The bottom of a frustrated band on an infinite decorated chain of four sites per cell

The operator cᵢ† puts a particle on site i. H is the sum of h over all shifts of the site numbers by multiples of 4. Enclose the lowest one-particle energy E₀ for
  (a) h = (c₁†c₂ − c₁†c₃ + c₁†c₄ − c₂†c₃ − 2c₂†c₄ − c₂†c₅ − c₂†c₆ + c₄†c₇ + h.c.) − c₁†c₁ + 2c₄†c₄
  (b) h = (−2c₁†c₂ + c₁†c₃ − 2c₁†c₄ + c₂†c₃ + c₂†c₄ + c₂†c₅ + c₂†c₆ − 2c₄†c₇ + h.c.) + c₁†c₁ − c₃†c₃ − c₄†c₄
  (c) h = (c₁†c₂ + c₁†c₃ + c₁†c₄ − c₂†c₃ + c₂†c₄ + c₂†c₅ + c₂†c₆ − c₄†c₇ + h.c.)
  (d) h = (−c₁†c₂ + c₁†c₃ − 2c₁†c₄ + c₂†c₃ + c₂†c₄ − 2c₂†c₅ − c₂†c₆ − c₄†c₇ + h.c.) + c₁†c₁ − c₂†c₂ + c₃†c₃ + 2c₄†c₄

Bounds are rounded outwards (lower ones down, upper ones up). Percentages come from the rounded numbers as printed.

(a) For amplitudes that gain a phase z = exp(ik) per cell, H becomes
  [−1, 1 − z⁻¹, −1, 1]
  [1 − z, −z − z⁻¹, −1, −2]
  [−1, −1, 0, z⁻¹]
  [1, −2, z, 2]
Making every hopping negative can only lower E₀, as replacing ψ by |ψ| shows. The least ratio Hψ/ψ of any positive ψ is then a lower bound (Barta). With all hoppings negative and z = 1, (3, 4, 2, 2) goes to (−15, −20, −9, −9), so E₀ ≥ −5.

With the true signs, and x = cos k in [−1, 1], the leading minors of H + 3 are
  2
  −2x + 4 ≥ 2, least at x = 1
  −6x + 9 ≥ 3, least at x = 1
  −10x + 11 ≥ 1, least at x = 1
The last is never negative and the others are positive, so by Sylvester's criterion E₀ ≥ −3. But det(H + 2.9) = −6.578x + 5.5971 is −0.9809 at x = 1, so a level lies below −2.9.

Hence −3 ≤ E₀ ≤ −2.9, a gap of 3.2% of the upper bound's depth below the spectrum's mean (at 1/4). Numerically (uncertified) E₀ ≈ −2.9535, so the upper bound has 54% of the slack.

(b) Now H(z) is
  [1, −2 + z⁻¹, 1, −2]
  [−2 + z, z + z⁻¹, 1, 1]
  [1, 1, −1, −2z⁻¹]
  [−2, 1, −2z, −1]
With all hoppings negative and z = 1, (7, 9, 6, 7) goes to (−40, −52, −36, −42), so E₀ ≥ −6.

With the true signs, the leading minors of H + 4.9 are
  5.9
  15.8x + 23.91 ≥ 8.11, least at x = −1
  61.62x + 78.449 ≥ 16.829, least at x = −1
  153.918x + 163.0611 ≥ 9.1431, least at x = −1
So E₀ ≥ −4.9. But det(H + 4.8) = 140.464x + 139.3696 is −1.0944 at x = −1, so a level lies below −4.8.

Hence −4.9 ≤ E₀ ≤ −4.8, a gap of 2.2% of the upper bound's depth below the spectrum's mean (at −1/4). Numerically E₀ ≈ −4.8115, so the lower bound has 89% of the slack.

(c) Now H(z) is
  [0, 1 + z⁻¹, 1, 1]
  [1 + z, z + z⁻¹, −1, 1]
  [1, −1, 0, −z⁻¹]
  [1, 1, −z, 0]
With all hoppings negative and z = 1, (3, 4, 2, 2) goes to (−12, −18, −9, −9), so E₀ ≥ −9/2 = −4.5.

With the true signs, the leading minors of H + 3 are
  3
  4x + 7 ≥ 3, least at x = −1
  8x + 13 ≥ 5, least at x = −1
  −8x² + 20x + 28 ≥ 0, least at x = −1
So E₀ ≥ −3. The determinant reaches 0. The bounds meet, so E₀ = −3.

(d) Now H(z) is
  [1, −1 − 2z⁻¹, 1, −2]
  [−1 − 2z, −1 − z − z⁻¹, 1, 1]
  [1, 1, 1, −z⁻¹]
  [−2, 1, −z, 2]
With all hoppings negative and z = 1, (5, 8, 3, 3) goes to (−28, −45, −13, −15), so E₀ ≥ −45/8 ≥ −5.63.

With the true signs, the leading minors of H + 5 are
  6
  −16x + 19 ≥ 3, least at x = 1
  −98x + 102 ≥ 4, least at x = 1
  8x² − 568x + 584 ≥ 24, least at x = 1
So E₀ ≥ −5. But det(H + 4.9) = 8x² − 541.018x + 527.5071 is −5.5109 at x = 1, so a level lies below −4.9.

Hence −5 ≤ E₀ ≤ −4.9, a gap of 1.8% of the upper bound's depth below the spectrum's mean (at 3/4). Numerically E₀ ≈ −4.9194, so the lower bound has 81% of the slack.